The terms of spin 1/2 of h¹⁵ with Coulomb repulsion on a sphere: a test of Hund's first rule by pair counting

15 electrons occupy the 22 states of one l = 5 shell, without spin–orbit coupling. With n_λ the number of pairs of orbital angular momentum λ,
H = 100 n₀ + 24 n₁ + 26 n₂ + n₃ + 4 n₄ − 11 n₅ − 5 n₆ − 16 n₇ − 5 n₈ − 14 n₉ + 21 n₁₀,
scaled and rounded from Coulomb repulsion on a sphere's surface, less its monopole part. Bound E, the lowest of the 1,512 terms of spin 1/2, and compare it with the term that Hund's rules pick.

Bounds are rounded outwards (lower ones down, upper ones up), the certificate's collected terms down, and the distance to Hund's term up. Gaps and percentages come from the printed numbers.

Hund's term ⁸T occurs once and contains the determinant with m = 5, …, −5 up and m = 5, 4, 3, 2 down. That has n₀ = 4/11, n₁ = 45/11, n₂ = 20/11, n₃ = 105/11, n₄ = 36/11, n₅ = 202/13, n₆ = 52/11, n₇ ≈ 22.15, n₈ = 68/11, n₉ ≈ 29.67 and n₁₀ = 84/11, so, from the unrounded numbers, E(⁸T) ≈ −630.51. Likewise m = 5, 4, 3, 2, 1, 0, −1, −2 up and m = 5, 4, 3, 2, 1, 0, −1 down is a ²(L = 26) state with n₀ = 4/11, n₁ = 36/11, n₂ = 20/11, n₃ = 84/11, n₄ = 36/11, n₅ = 333/26, n₆ ≈ 5.34, n₇ ≈ 19.97, n₈ ≈ 8.16, n₉ ≈ 29.82 and n₁₀ ≈ 12.55, so, from the unrounded numbers, E ≤ −498.9.

Minimizing ⟨H⟩ over mean n_λ ≥ 0, under conditions that every state obeys, bounds E from below. Of the 105 pairs, spin 1/2 makes Y = n₁ + n₃ + n₅ + n₇ + n₉ = S(S + 1)/2 + 3·15·13/8 = 147/2 triplets. So E ≥ −1333.5, at n₆ = 63/2 and n₇ = 147/2. The squares of the charge and spin multipoles of rank k ≤ 10 can't be negative: G_k = 15 + 2 Σ R_k n_λ ≥ 0 and G′_k = 45 + 2 (Σ_(λ odd) − 3 Σ_(λ even)) R_k n_λ ≥ 0, with the 6j symbol R_k = 11(−1)^λ{5 5 λ; 5 5 k}. The seven holes form pairs too. In a channel of w = 2λ + 1 (singlet) or 3(2λ + 1) (triplet) states, reordering the operators counts h_λ = n_λ + w(1 − 2·15/22) ≥ 0 of them, so n₀ ≥ 4/11, n₁ ≥ 36/11, n₂ ≥ 20/11, n₃ ≥ 84/11, n₄ ≥ 36/11, n₅ ≥ 12, n₆ ≥ 52/11, n₇ ≥ 180/11, n₈ ≥ 68/11, n₉ ≥ 228/11 and n₁₀ ≥ 84/11. With v particles unpaired (the seniority), the quasi-spin Casimir gives n₀ = (15 − v)(9 − v)/44. The levels divide into 1 with v = 1, 29 with v = 3, 283 with v = 5 and 1,199 with v = 7, so n₀ ≤ 28/11.

Each step imposes the violated condition that raises the bound most. Only the closest runners-up are named, and bounds come from the unrounded minima.
1. G₂ = 15 + (390 n₀ + 351 n₁ + 277 n₂ + 176 n₃ + 60 n₄ − 55 n₅ − 149 n₆ − 198 n₇ − 174 n₈ − 45 n₉ + 225 n₁₀)/195 is −83.7 there. Imposing G₂ ≥ 0 gives E ≥ −968.0, at n₄ ≈ 24.29, n₆ ≈ 7.21 and n₉ = 147/2. In its place, n₁₀ ≥ 84/11 would give −1135.0, n₁ ≥ 36/11 would give −1202.6 and n₃ ≥ 84/11 would give −1203.7.
2. G₄ = 15 + (234 n₀ + 156 n₁ + 36 n₂ − 69 n₃ − 107 n₄ − 60 n₅ + 36 n₆ + 96 n₇ + 36 n₈ − 108 n₉ + 36 n₁₀)/117 is −72.8 there. Imposing G₄ ≥ 0 gives E ≥ −691.3, at n₃ ≈ 35.42, n₆ = 63/2, n₇ ≈ 17.98 and n₉ ≈ 20.11. In its place, n₇ ≥ 180/11 would give −868.2, G′₃ (which was −82) would give −881.4 and n₁₀ ≥ 84/11 would give −892.4.
3. G₆ = 15 + (13260 n₀ + 3978 n₁ − 5066 n₂ − 5032 n₃ + 2040 n₄ + 5015 n₅ − 1271 n₆ − 4878 n₇ + 4614 n₈ − 1665 n₉ + 225 n₁₀)/6630 is −36.2 there. Imposing G₆ ≥ 0 gives E ≥ −633.1, at n₁ ≈ 0.287, n₃ ≈ 31.57, n₅ ≈ 30.47, n₆ = 63/2 and n₇ ≈ 11.17. In its place, n₀ ≥ 4/11 would give −667.8.
4. Imposing n₀ ≥ 4/11 gives E ≥ −611.8, at n₀ = 4/11, n₃ ≈ 31.31, n₅ ≈ 29.89, n₆ = 685/22, n₇ ≈ 11.38 and n₉ ≈ 0.921. In its place, G₁₀ (which was −8.8) would give −619.8.
5. Imposing n₁₀ ≥ 84/11 gives E ≥ −599.2, at n₀ = 4/11, n₃ ≈ 20.47, n₅ ≈ 24.34, n₆ = 47/2, n₇ ≈ 14.76, n₉ ≈ 13.93 and n₁₀ = 84/11. In its place, G₁₀ (which was −7.4) would give −600.7.
6. Imposing n₂ ≥ 20/11 gives E ≥ −590.8, at n₀ = 4/11, n₂ = 20/11, n₃ ≈ 17.40, n₅ ≈ 24.13, n₆ = 477/22, n₇ ≈ 15.39, n₉ ≈ 16.57 and n₁₀ = 84/11. In its place, n₄ ≥ 36/11 would give −596.5.
7. Imposing n₄ ≥ 36/11 gives E ≥ −588.2, at n₀ = 4/11, n₂ = 20/11, n₃ ≈ 16.17, n₄ = 36/11, n₅ ≈ 23.21, n₆ = 405/22, n₇ ≈ 18.14, n₉ ≈ 15.98 and n₁₀ = 84/11. In its place, G′₇ (which was −15) would give −588.4.
8. Imposing n₈ ≥ 68/11 gives E ≥ −587.1, at n₀ = 4/11, n₂ = 20/11, n₃ ≈ 17.25, n₄ = 36/11, n₅ = 730/39, n₆ = 269/22, n₇ ≈ 18.99, n₈ = 68/11, n₉ ≈ 18.54 and n₁₀ = 84/11. In its place, G′₈ (which was −8.7) would give −587.5.
9. Imposing n₁ ≥ 36/11 gives E ≥ −586.7, at n₀ = 4/11, n₁ = 36/11, n₂ = 20/11, n₃ ≈ 10.20, n₄ = 36/11, n₅ = 460/39, n₆ = 269/22, n₇ ≈ 17.73, n₈ = 68/11, n₉ ≈ 30.50 and n₁₀ = 84/11. In its place, G₁ (which was −16) would give −586.8.
10. Imposing n₅ ≥ 12 gives E ≥ −586.3, at n₀ = 4/11, n₁ = 36/11, n₂ = 20/11, n₃ ≈ 10.18, n₄ = 36/11, n₅ = 12, n₆ = 269/22, n₇ ≈ 17.69, n₈ = 68/11, n₉ ≈ 30.36 and n₁₀ = 84/11. In its place, G′₃ (which was −5.4) would give −586.4.
11. G′₃ = 45 + (2730 n₀ − 728 n₁ + 1232 n₂ − 43 n₃ − 805 n₄ + 420 n₅ − 1036 n₆ + 56 n₇ + 924 n₈ − 420 n₉ − 900 n₁₀)/455 is −5.05 there. Imposing G′₃ ≥ 0 gives E ≥ −584.5, at n₀ = 4/11, n₁ = 36/11, n₂ = 20/11, n₃ ≈ 10.30, n₄ = 36/11, n₅ = 12, n₆ ≈ 11.07, n₇ ≈ 17.66, n₈ ≈ 7.34, n₉ ≈ 30.27 and n₁₀ = 84/11. In its place, G₅ (which was −1.8) would give −584.7.
Now all 32 hold. For a certificate, subtract the conditions with rounded multipliers, collect terms, and give all 105 pairs the lowest coefficient:
H ≥ H − 11.814 G₂ − 3.9583 G₄ − 62.736 h₀ − 3.2362 h₁₀ − 3.4383 h₂ − 0.99718 h₄ − 5.3149 h₁ − 1.3328 h₅ − 0.35161 G′₃ + 10.905 (Y − 147/2)
≥ −963.4958 + 3.6097 n₀ + 3.6097 n₁ + 3.6097 n₂ + 3.6097 n₃ + 3.6098 n₄ + 3.6096 n₅ + 3.6097 n₆ + 3.6096 n₇ + 3.6097 n₈ + 3.6096 n₉ + 3.6098 n₁₀
≥ −963.4958 + 105·3.6096 ≥ −584.5.

The best S = 1/2 vector in 2,936 determinants, with n_λ ≈ 0.40, 3.53, 2.13, 8.36, 4.27, 13.45, 6.83, 19.77, 8.76, 28.39, 9.12, gives E ≤ −542.8. Its excess of 41.7 over −584.5 comes from the certificate's terms (multiplier times value in the unrounded state), led by 11.814·1.11 for G₂ (31%), 3.9583·3.04 for G₄ (29%), 3.2362·1.49 for h₁₀ (12%), 0.35161·12.0 for G′₃ (10%) and 62.736·0.0330 for h₀ (5%). The linear program (8 ms) leaves a gap of 47% of 87.8, that vector's distance to ⁸T. For O cubic in the fermion operators, O†O + OO† ≥ 0 has no three-body part. These T1 and T2 conditions (0.2 s) raise the bound to −561.1 (gap 21%).
So 69.4 ≤ E − E(⁸T) ≤ 87.8, with the lower bound from the run with T1 and T2, whose own certificate isn't printed. The terms of spin 1/2 obey Hund's first rule, as is proved from step 4 on.

Lower and upper bounds on the lowest term of each spin, measured from ⁸T:
S | how many | linear program | + T1, T2 | at most
7/2 | 24 | −27.5 | −14.1 | 0.0
5/2 | 286 | 5.8 | 24.3 | 41.8
3/2 | 1,114 | 29.6 | 52.5 | 71.3
1/2 | 1,512 | 46.0 | 69.4 | 87.8
The ground state has S = 7/2, and a change of spin costs at least 24.3.